¹⁰⁷Sn in the d5/2–g7/2–s1/2–d3/2–h11/2 shell model with a quadrupole force, spin 5/2

¹⁰⁷Sn is modelled as seven neutrons outside an inert ¹⁰⁰Sn core, in the finite basis of the orbits 1d5/2, 0g7/2, 2s1/2, 1d3/2 and 0h11/2 at ε = 0, 0.2, 2.4, 2.6 and 3 MeV. They interact only through the force −0.04 MeV·(r₁r₂/b²)² P₂(cos θ₁₂) between distinct nucleons, for oscillator orbitals of length b. Bound E, the lowest of the 14,473 levels with spin I = 5/2 and either parity.

Bounds are rounded outwards (lower ones down, upper ones up). Gaps come from the printed numbers.

Some diagonal elements of the interaction V, in MeV:
d5/2–d5/2, J = 0, 2, 4: −0.277, −0.028, 0.138
d5/2–g7/2, J = 1…6: −0.244, −0.123, 0.045, 0.125, 0.129, −0.104
d5/2–s1/2, J = 2, 3: −0.045, 0.224
g7/2–g7/2, J = 0, 2, 4, 6: −0.288, −0.134, 0.096, 0.096
g7/2–s1/2, J = 3, 4: 0, 0
s1/2–s1/2, J = 0: 0
Between J = 0 pairs in d5/2, g7/2, s1/2, d3/2, h11/2, V ≈ [−0.277, −0.024, −0.388, −0.085, 0; −0.024, −0.288, 0, −0.262, 0; −0.388, 0, 0, −0.317, 0; −0.085, −0.262, −0.317, −0.242, 0; 0, 0, 0, 0, −0.414].

Average over all determinants of (d5/2)⁶ (g7/2)¹. Pair counts times means of the unrounded V are 15·0.0553 for d5/2–d5/2 and 6·0.0034 for d5/2–g7/2. With Σε = 0.2, this centroid, taken without regard to spin, is 1.05.

H is the sum over 21 pairs of V + (ε₁ + ε₂)/6, whose lowest eigenvalues are at least −0.460 (J = 0⁺), −0.279 (J = 2⁺), −0.274 (J = 1⁺) and −0.268 (J = 0⁺). So E ≥ 21·(−0.460) ≥ −9.66. By Sasaki's bound one pair state holds at most (7 − 1)/2 = 3 pairs, so filling the multiplets gives E ≥ 3·(−0.460) + 15·(−0.279) + 3·(−0.274) ≥ −6.39.

Minimizing ⟨H⟩ over two-body density matrices that obey necessary conditions gives a lower bound. Coupled to good angular momentum, the matrix has 160 entries, with ⟨I²⟩ = 35/4 (which fixes the spin only on average). D, Q and G require ⟨O†O⟩ ≥ 0 for O = aa, a†a† and a†a, and T1 and T2 require ⟨O†O + OO†⟩ ≥ 0 for a†a†a† and a†a†a, in blocks labelled by the rank and parity of O. Where a row's optimum clearly violates a block not yet imposed, one is named.
conditions | blocks, largest size | E ≥ | gap | violated eigenvalue | time
D | 17, 9 | −6.56 | 385% | G(1⁺): −2.7 | 40 ms
DQ | 34, 9 | −5.90 | 343% | G(1⁺): −2.1 | 90 ms
DG | 37, 14 | −1.64 | 71% | T2(7/2⁺): −0.14 | 0.1 s
DQG | 54, 14 | −1.64 | 71% | T2(7/2⁺): −0.14 | 0.1 s
+T1 | 81, 37 | −1.59 | 68% | T2(1/2⁺): −0.090 | 1 s
+T2 | 112, 118 | −1.10 | 37% | – | 12 s
From above, diagonalization in the better parity sector (100,267 states, 15 s) gives −0.52. So −1.10 ≤ E ≤ −0.52 MeV, with the lower bound from the +T2 row, whose own certificate isn't printed. Gaps to that upper bound are shares of 1.57 MeV, the trial state's gain below the centroid.

In the trial state, the DQG certificate's squares make up its gap of 1.12 MeV (G 58%, D 42%). Of its 20 G blocks, these matter most. Listed, from unrounded values, are the lowest eigenvalue at the DQ optimum, the MeV lost if the block is dropped, and its squares' value in the trial state.
block | eigenvalue | loss | value
(1⁺) | −2.09 | 0.85 | 0.16
(3⁺) | −1.30 | 0.27 | 0.21
(2⁺) | −1.35 | 0.26 | 0.24
(0⁺) | 0.00 | 0.12 | 0.03

The orbits' occupations (uncertified), and the number of pairs in the fullest J = 0 state:
optimum | d5/2 | g7/2 | s1/2 | d3/2 | h11/2 | pairs
DQ | 3.00 | 2.90 | 0.55 | 0.54 | <0.001 | 11.93
DQG | 2.93 | 3.63 | 0.16 | 0.28 | <0.001 | 1.19
+T1 | 2.96 | 3.55 | 0.18 | 0.30 | <0.001 | 0.63
+T2 | 3.09 | 3.61 | 0.12 | 0.18 | <0.001 | 0.63
diagonalization | 3.35 | 3.40 | 0.09 | 0.16 | 0 | 0.56

The lowest level of each of these spins, with the same H, has these two lower bounds and upper bound:
I | DQG | +T2 | E ≤
1/2 | −1.70 | −1.19 | −0.03
3/2 | −1.68 | −1.16 | −0.56
5/2 | −1.64 | −1.10 | −0.52
7/2 | −1.57 | −1.02 | −0.45
9/2 | −1.47 | −0.92 | −0.24
11/2 | −1.36 | −0.78 | −0.15
13/2 | −1.22 | −0.61 | 0.04
These figures can't order I = 1/2, 5/2, 7/2, 9/2, 11/2 or 13/2 against I = 3/2.